Is there a gap in a qubit chain with the move 0001 ↔ 1000?

Each site of an infinite chain has the states |0⟩, |1⟩, and H = Σhᵢ, where hᵢ acts on 4 consecutive sites as P₁, the projector on
P₁: |0001⟩ − |1000⟩
Bound Δ, the infimum of the positive spectrum over all finite defects and domain walls between zero-energy states.

Lower bounds on the levels εₘ are rounded down.

The moves conserve the count N(1). Up to period 3, the repeating patterns on which no term acts are 0, 1, 01, 001 and 011.

On 5 sites, h₁+h₂ splits the strings on which it acts into connected classes:
00001 01000 (and 1 more with this spectrum): [[1,−1], [−1,1]]/2, eigenvalues 0, 1
00011 10001 11000: [[1,−1,0], [−1,2,−1], [0,−1,1]]/2, eigenvalues 0, 1/2, 3/2

On 7 sites, h₁+h₂+h₃+h₄ has these classes:
0000001 0001000 1000000 (and 6 more with this spectrum): [[1,−1,0], [−1,2,−1], [0,−1,1]]/2, eigenvalues 0, 1/2, 3/2
0000010 0010000 (and 1 more with this spectrum): [[1,−1], [−1,1]]/2, eigenvalues 0, 1
0000111 0100011 0110001 0111000 (and 3 more with this spectrum): [[1,−1,0,0], [−1,2,−1,0], [0,−1,2,−1], [0,0,−1,1]]/2, characteristic polynomial x(x − 1)(2x² − 4x + 1), eigenvalues 0, (2 − √2)/2, 1, (2 + √2)/2
0001111 1000111 1100011 1110001 1111000: [[1,−1,0,0,0], [−1,2,−1,0,0], [0,−1,2,−1,0], [0,0,−1,2,−1], [0,0,0,−1,1]]/2, characteristic polynomial x(4x² − 6x + 1)(4x² − 10x + 5), eigenvalues 0, (3 − √5)/4, (5 − √5)/4, (3 + √5)/4, (5 + √5)/4

Lower bounds. Let εₘ be the least nonzero level of m consecutive terms with open ends. Terms more than 3 apart commute, so their products are ≥ 0, and ‖h‖ ≤ 1. Squaring the block and adding its translates, as Knabe did, then gives Δ ≥ (mεₘ − 3²)/(m − 3), which no length below makes positive. A semidefinite program also looks for a γ for which H² − γH splits into positive m-term pieces and positive distant products, so Δ ≥ γ.
m | largest matrix | εₘ ≥ | in the class of | unknowns in the program | γ | seconds
4 | 5 | 0.1909 | 0001111 | 18 | none | 0.02
5 | 6 | 0.1339 | 00011111 | 57 | none | 0.03
6 | 10 | 0.0990 | 000111111 | 168 | none | 0.06
7 | 15 | 0.0761 | 0001111111 | 474 | none | 0.1
8 | 21 | 0.0603 | 00011111111 | – | not run | 0.1
9 | 28 | 0.0489 | 000111111111 | – | not run | 0.2

Upper bounds. H maps a finite defect in such patterns only to other shapes and positions of it, and any positive level among these is at least Δ (z is the Bloch phase per step, tried at ±1). A search of dozens of defects for low levels gave this example:
- …000 1 000… only hops, in steps of 3. On it 2H = 2 − z − z⁻¹. Its rank is 0 at z = 1 but 1 at z = −1. So a band rises continuously from zero, as about 4.5 times the squared change in wave number.

Hence Δ = 0, and no block of any length could give a positive bound.